Bounds on the magnetization curve of the spin-1 Heisenberg antiferromagnet on a modulated body-centred cubic lattice, J = (1/4, 1/3, 1, 1/4)

Spins 1 sit on an infinite body-centred cubic lattice with a periodic pattern of couplings. Its 3D cell has two sites (A1, A2), and A2(0,0,1) is A2 shifted by (0,0,1) cells. Each cell's eight bonds form four symmetry classes:
class 1, J₁ = 1/4: A1–A2, A1–A2(0,0,1) (making chains)
class 2, J₂ = 1/3: A1–A1(0,1,0), A2–A2(0,1,0) (making chains)
class 3, J₃ = 1: A1–A2(1,1,0), A1–A2(1,1,1) (making chains)
class 4, J₄ = 1/4: A1–A1(1,0,0), A2–A2(1,0,0) (making chains)
H = Σ J Sᵢ·Sⱼ − h Σ Sᶻᵢ counts each bond once, with ħ = 1. Bound the ground-state energy per site e at every h ≥ 0, and the field h* at which all spins become polarized.

Decimal bounds and ranges are rounded outwards (lower ends down, upper ends up). Gaps and the trial energy's size come from the rounded bounds.

Let c₁, c₂, c₃, c₄ be the mean of ⟨S·S⟩ over each class, and m that of ⟨Sᶻ⟩. Then e = (1/4)c₁ + (1/3)c₂ + c₃ + (1/4)c₄ − hm. A piece with total spin T has Tᶻ ≤ T, so any rising line under its levels, plotted against T, is an operator inequality in Tᶻ. Averaged over the piece's symmetry copies, it holds for these means in any state. S₁, S₂, … are a piece's spins as listed, and a sum of spins shares its letter with its quantum number.

The bond A1–A2 has levels −2, −1, 1 at T = 0, 1, 2, so c₁ ≥ max[−2, 2m − 2, 4m − 3].
The bond A1–A1(0,1,0) likewise gives c₂ ≥ max[−2, 2m − 2, 4m − 3].
The bond A1–A2(1,1,0) likewise gives c₃ ≥ max[−2, 2m − 2, 4m − 3].
The bond A1–A1(1,0,0) likewise gives c₄ ≥ max[−2, 2m − 2, 4m − 3].
(a) On the six-arm star {A1, A2, A1(1,0,0), A1(−1,0,0), A2(0,0,1), A2(1,1,0), A2(1,1,1)}, K = S₂+…+S₇ and T = S₁+K give S₁·K = (1/2)T(T+1) − (1/2)K(K+1) − 1. Its lowest level for each T is −2, −3, −4, −5, −6, −7, −1, 6 at T = 0, 1, 2, 3, 4, 5, 6, 7, and Tᶻ averages to 7m. So
  2c₁ + 2c₃ + 2c₄ ≥ max[−7, 42m − 37, 49m − 43].
(b) On the square {A1, A2(1,0,0), A1(0,−1,0), A2(1,1,0)} (opposite corners first), K = S₁+S₂, L = S₃+S₄ and T = K+L give K·L = (1/2)T(T+1) − (1/2)L(L+1) − (1/2)K(K+1). Its lowest level for each T is −6, −5, −3, 0, 4 at T = 0, 1, 2, 3, 4, and Tᶻ averages to 4m. So
  2c₂ + 2c₃ ≥ max[−6, 4m − 6, 8m − 7, 12m − 9, 16m − 12].
(c) The square {A1, A1(0,0,1), A2(0,0,1), A2(1,1,1)} (opposite corners first) has the levels of (b), and Tᶻ averages to 4m. So
  2c₁ + 2c₃ ≥ max[−6, 4m − 6, 8m − 7, 12m − 9, 16m − 12].
(d) On the three-arm star {A1, A1(0,1,0), A2(1,1,0), A2(1,1,1)}, K = S₂+S₃+S₄ and T = S₁+K give S₁·K = (1/2)T(T+1) − (1/2)K(K+1) − 1. Its lowest level for each T is −2, −3, −4, −1, 3 at T = 0, 1, 2, 3, 4, and Tᶻ averages to 4m. So
  c₂ + 2c₃ ≥ max[−4, 12m − 10, 16m − 13].

Minimizing e under these, with c₁ ≤ 1, c₂ ≤ 1, c₃ ≤ 1, c₄ ≤ 1 and |m| ≤ 1, gives a broken line:
h | optimal c₁, c₂, c₃, c₄ | optimal m | e ≥
0 to 1/6 | 1/2, 0, −2, −2 | 0 | −19/8
1/6 to 13/6 | −1/2, −1, −3/2, −3/2 | 1/4 | −7/3 − (1/4)h
13/6 to 11/3 | −5/6, −5/6, −4/3, −4/3 | 1/3 | −155/72 − (1/3)h
11/3 to 37/6 | −1/2, −1/2, −1, −1 | 1/2 | −37/24 − (1/2)h
37/6 to 22/3 | 0, 0, 0, 0 | 3/4 | −(3/4)h
above 22/3 | 1, 1, 1, 1 | 1 | 11/6 − h
As e is concave in h, and its slope is at least −1, only the corners need proof, each by a positive combination of the inequalities. For example:
  h = 0: e = (1/12)c₃ + (1/4)(c₁ + c₃ + c₄) + (1/3)(c₂ + 2c₃) ≥ −1/6 − 7/8 − 4/3 = −19/8
  h = 11/3: e = (5/12)(c₃ − 2m) + (1/4)(c₄ − 2m) + (1/3)(c₂ + c₃ − 4m) + (1/4)(c₁ + c₃ − 4m) ≥ −5/6 − 1/2 − 7/6 − 7/8 = −27/8
  h = 22/3: e = (1/4)(c₁ − 4m) + (1/3)(c₂ − 4m) + (c₃ − 4m) + (1/4)(c₄ − 4m) ≥ −3/4 − 1 − 3 − 3/4 = −11/2

Trial states give upper bounds. In the cone state the spins have azimuth 0° at A1, 180° at A2, advancing by 180°, 180° and 0° per cell along the axes, and one polar angle θ. So e ≤ −(11/6) sin²θ + (11/6) cos²θ − h cos θ, which is least at cos θ = (3/22)h, up to 1.
State 1 has all spins up: c₁ = 1, c₂ = 1, c₃ = 1, c₄ = 1 and m = 1, so e ≤ 11/6 − h.

The pieces are added one at a time below. Gaps are relative to 1.833, the size of the trial energy at h = 0. The last column is what the inequalities allow once e is at most the trial energy, before that is rounded.
h | e ≥ from bonds | with (a) | with (b) | with (c) | with (d) | e ≤ | gap | m over its saturated value
0 | −3.667 | −3.042 | −2.709 | −2.709 | −2.375 | −1.833 (cone) | 30% | ≤ 0.43
2 | −3.667 | −3.042 | −2.834 | −2.834 | −2.834 | −2.106 (cone) | 40% | ≤ 0.61
4 | −3.834 | −3.834 | −3.667 | −3.542 | −3.542 | −2.924 (cone) | 34% | 0.14 to 0.78
6 | −4.834 | −4.834 | −4.667 | −4.542 | −4.542 | −4.287 (cone) | 14% | 0.39 to 0.91

Above h = 22/3 the lower bound equals the polarized state's energy, so h* ≤ 22/3 < 7.334. The cone is lower than that state up to h = 22/3. So h* = 22/3 exactly.